Uncertainty principles compared for a quadratic-plus-quartic potential in five dimensions

(a) A particle in five dimensions has H = −∇² + V with V = r⁴/2 − r²/2 (ħ²/2m = 1). E₀ is its lowest energy with angular momentum ℓ = 1. Find which inequalities for the kinetic energy T bound E₀, and how well.
(b) As in (a), with ℓ = 3.

Bounds are rounded outwards (lower ones down, upper ones up). Gaps and percentages come from the rounded numbers as printed.

(a) Writing ψ = rYf(r), with Y a spherical harmonic, makes f a radial function in 7 dimensions, with ∇²f = f″ + 6f′/r and weight r⁶.

The radial field r^q has divergence (q + 6)r^(q − 1), so Cauchy–Schwarz gives 4T⟨r^(2q)⟩ ≥ (q + 6)²⟨r^(q − 1)⟩². The power means ⟨r^k⟩^(1/k) grow with k.

Hardy, q = −1. T ≥ (25/4)⟨1/r²⟩, so H ≥ U = r⁴/2 − r²/2 + 25/(4r²), and
  r²(U − 103/25) = r⁶/2 − r⁴/2 − 103r²/25 + 25/4 = (r² − 2)²(r²/2 + 57/50) + (9/25)(r² − 13/6)² ≥ 0
gives E₀ ≥ 103/25 = 4.12.

Coulomb, q = 0. With s = 1/⟨1/r⟩, T ≥ 9/s². But ⟨r²⟩ ≥ s² points the wrong way for −r²/2, so the minimum of s⁴/2 − s²/2 + 9/s², about 5.406, is not shown to be a bound.

Heisenberg, q = 1. With s = √⟨r²⟩, T ≥ 49/(4s²), while ⟨r⁴⟩ ≥ s⁴ and ⟨r²⟩ = s². So ⟨H⟩ ≥ F = s⁴/2 − s²/2 + 49/(4s²), and
  s²(F − 27/4) = s⁶/2 − s⁴/2 − 27s²/4 + 49/4 = (1/2)s²(s² − 5/2)² + 2(s² − 79/32)² + 31/512 ≥ 0
gives E₀ ≥ 27/4 = 6.75.

Upper bound. The mean energy of any trial state is at least E₀. The state f = e^(−ar²/2) has ⟨rⁿ⁺²⟩/⟨rⁿ⟩ = (n + 7)/(2a), and kinetic energy 7a/2. So ⟨H⟩ = 7a/2 + 63/(8a²) − 7/(4a), which has a minimum near a = 1.55, and a = 3/2 gives E₀ ≤ 21/4 + 7/2 − 7/6 = 91/12 < 7.584.

A more flexible state does better. Take f = (1 + 2r²/3)φ with φ = e^(−r²), so that f′/φ = −4r³/3 − 2r/3. Averaging over the normalized φ², ⟨rⁿ⁺²⟩/⟨rⁿ⟩ = (n + 7)/4, so ⟨r²⟩ = 7/4, ⟨r⁴⟩ = 63/16, ⟨r⁶⟩ = 693/64 and ⟨r⁸⟩ = 9009/256. Then
  norm = ⟨4r⁴/9 + 4r²/3 + 1⟩ = 7/4 + 7/3 + 1 = 61/12
  kinetic = ⟨16r⁶/9 + 16r⁴/9 + 4r²/9⟩ = 77/4 + 7 + 7/9 = 973/36
  potential = ⟨2r⁸/9 + 4r⁶/9 − r⁴/6 − r²/2⟩ = 1001/128 + 77/16 − 21/32 − 7/8 = 1421/128
and E₀ ≤ (973/36 + 1421/128)/(61/12) = 43925/5856 < 7.501.

So 6.750 ≤ E₀ ≤ 7.501, a gap of 9.9% of the height above the bottom of the well (7.62). Numerically (uncertified) E₀ ≈ 7.4919. On the same scale the lower bounds 4.120 and 6.750 miss it by 44% and 9.7%, and the upper bounds 7.584 and 7.501 by 1.2% and 0.12%.

(b) Writing ψ = r³Yf(r), with Y a spherical harmonic, makes f a radial function in 11 dimensions, with ∇²f = f″ + 10f′/r and weight r¹⁰.

The radial field r^q has divergence (q + 10)r^(q − 1), so Cauchy–Schwarz gives 4T⟨r^(2q)⟩ ≥ (q + 10)²⟨r^(q − 1)⟩².

Hardy, q = −1. T ≥ (81/4)⟨1/r²⟩, so H ≥ U = r⁴/2 − r²/2 + 81/(4r²), and
  r²(U − 29/3) = r⁶/2 − r⁴/2 − 29r²/3 + 81/4 = (1/2)r²(r² − 3)² + (5/2)(r² − 17/6)² + 13/72 ≥ 0
gives E₀ ≥ 29/3 > 9.666.

Coulomb, q = 0. With s = 1/⟨1/r⟩, T ≥ 25/s². But ⟨r²⟩ ≥ s² points the wrong way for −r²/2, so the minimum of s⁴/2 − s²/2 + 25/s², about 11.32, is not shown to be a bound.

Heisenberg, q = 1. With s = √⟨r²⟩, T ≥ 121/(4s²), while ⟨r⁴⟩ ≥ s⁴ and ⟨r²⟩ = s². So ⟨H⟩ ≥ F = s⁴/2 − s²/2 + 121/(4s²), and
  s²(F − 103/8) = s⁶/2 − s⁴/2 − 103s²/8 + 121/4 = (s² − 7/2)²(s²/2 + 1) + 2(s² − 3)² ≥ 0
gives E₀ ≥ 103/8 = 12.875.

Upper bound. Take f = φ = r^(3/4) e^(−r²), so that f′/φ = 3/(4r) − 2r. Averaging over the normalized φ², ⟨rⁿ⁺²⟩/⟨rⁿ⟩ = (2n + 25)/8, so ⟨1/r²⟩ = 8/21, ⟨r²⟩ = 25/8 and ⟨r⁴⟩ = 725/64. Then
  kinetic = ⟨4r² − 3 + 9/(16r²)⟩ = 25/2 − 3 + 3/14 = 68/7
  potential = ⟨r⁴/2 − r²/2⟩ = 725/128 − 25/16 = 525/128
and E₀ ≤ 68/7 + 525/128 = 12379/896 < 13.816.

So 12.875 ≤ E₀ ≤ 13.816, a gap of 6.8% of the height above the bottom of the well (13.9). Numerically (uncertified) E₀ ≈ 13.7907. On the same scale the lower bounds 9.666 and 12.875 miss it by 30% and 6.6%, and the upper by 0.18%.